The mean radius and mean inverse square radius of a valence electron in Hellmann's pseudopotential, for l = 0

One particle moves in the 3D continuum with H = −½∇² + V, where V = −1/r + exp(−r/2)/r. Its lowest state with angular momentum l = 0 is ψ, with energy E₀. Enclose the mean radius ⟨r⟩ and the mean inverse square radius ⟨1/r²⟩, using trial functions that are exp(−κr) times a polynomial of n terms. Bounds are rounded outwards. Widths are taken from the printed bounds; other table entries, intermediate steps and diagnostics use unrounded values.

The bound τ is rounded up, except where it multiplies another number. The table's energies E and the margin after “within” are rounded up too.

The core term is positive, so V ≥ −1/r, and the second l = 0 level is at least that Coulomb problem's, β = −1/8.

Take the radial trial function φ = (1 + r/2)g, with g = exp(−r/2). Averages over the density g²r² are [rᵏ exp(−μr)] = (1/2)(k + 2)!/(1 + μ)^(k + 3). Hφ = hg, with h = −1/r − 1/8 − r/16 + (1/r + 1/2) exp(−r/2). The squared norm is 1 + 3 + 3 = 7, while [(1 + r/2)h] = −1/2 − 5/8 − 3/8 − 3/8 + 2/9 + 8/27 + 4/27 = −29/24 ≈ −1.20833 and [h²] = 121/576 ≈ 0.210069. So E ≈ −0.17262, which before rounding leaves the variance σ² ≈ 0.00021259. By Temple and Eckart, φ's angle to ψ has tan θ ≤ τ = σ/(β − E) = 0.014580/0.047619 ≈ 0.3062.

A small angle alone does not bound an unbounded A. But expanding ⟨ψ|A|φ⟩ about either state shows that their means differ by at most τ(Δ + Δ_ψ), where Δ and Δ_ψ are the standard deviations of A in φ and ψ. For A = r, φ has ⟨A⟩ = 30/7 ≈ 4.286 and ⟨A²⟩ = 162/7, so Δ = 2.185. The gap limits ψ's spread: Aψ's excited part has the energy ½⟨A′²⟩, so Δ_ψ² ≤ ⟨A′²⟩/(2(β − E)) ≤ 3.241². So ⟨A⟩ ≤ 4.286 + 0.3062×(2.185 + 3.241) ≈ 5.95. From below, A ≥ 0 is enough (Weinhold): ⟨A⟩ ≥ ⟨ψ|A|φ⟩²/4.286 ≥ (4.286 − 0.3062×2.185)²/(4.286(1 + τ²)) ≈ 2.790.

For A = 1/r², whose variance diverges, Hardy's inequality for l = 0 gives A ≤ 8T. For l = 0, the kinetic energy T obeys T/2 − 1/r ≥ −1, so T ≤ 2(H + 1). The error δ = φ − ψ cos θ has ‖δ‖² ≤ τ²/(1 + τ²) = 0.08573 and, by Temple, ⟨δ|H − E₀|δ⟩ = E − E₀ ≤ σ²/(β − E) = 0.0044643. So ⟨δ|T|δ⟩ ≤ 2(0.00446 + 0.0857×0.8274) ≈ 0.151. In φ, ⟨A⟩ = 5/28 ≈ 0.1786, and since √⟨A⟩ is a norm, cos θ √⟨A⟩ in ψ is within 1.10 of 0.4226. That gives [0.00, 2.53].

Each row takes the round κ with the least τ, in a range set by a numerical estimate of ⟨r⟩, with round coefficients up to n = 2 and Ritz vectors beyond, all evaluated in exact rationals. The times leave out the search:
n | κ | ms | E | σ | τ | ⟨r⟩ in φ | in ψ | ⟨1/r²⟩ in φ | in ψ
1 | 3/10 | 0.4 | −0.165743 | 0.0606 | 1.49 | 5.000 | [0.0, 14.5] | 0.1800 | [0.0, 43.6]
2 | 1/2 | 0.6 | −0.172619 | 0.0146 | 0.307 | 4.286 | [2.79, 5.95] | 0.1786 | [0.00, 2.53]
3 | 2/3 | 2 | −0.174452 | 0.00429 | 0.0868 | 3.775 | [3.43, 4.22] | 0.2161 | [0.020, 0.626]
4 | 2/3 | 2 | −0.174452 | 0.00297 | 0.0602 | 3.771 | [3.53, 4.08] | 0.2163 | [0.057, 0.478]
6 | 3/4 | 4 | −0.174454 | 7.09×10⁻⁵ | 0.00144 | 3.773 | [3.767, 3.780] | 0.2165 | [0.211, 0.222]
8 | 4/5 | 7 | −0.174454 | 1.90×10⁻⁵ | 0.000385 | 3.7728 | [3.7713, 3.7748] | 0.2165 | [0.2151, 0.2179]
12 | 2/3 | 17 | −0.174454 | 4.76×10⁻⁷ | 9.62×10⁻⁶ | 3.772768 | [3.772732, 3.772817] | 0.216498 | [0.216464, 0.216532]

The last intervals are 0.0023% and 0.031% of their middles wide. Finite differences (uncertified) give ⟨r⟩ = 3.773 and ⟨1/r²⟩ = 0.2165, and the rest of the spectrum from −0.0735, so β keeps 49% of the gap. The worked φ's true tan θ is 0.13, against 0.31. For ⟨r⟩, the true Δ_ψ is 1.86, against the last row's bound of 3.18.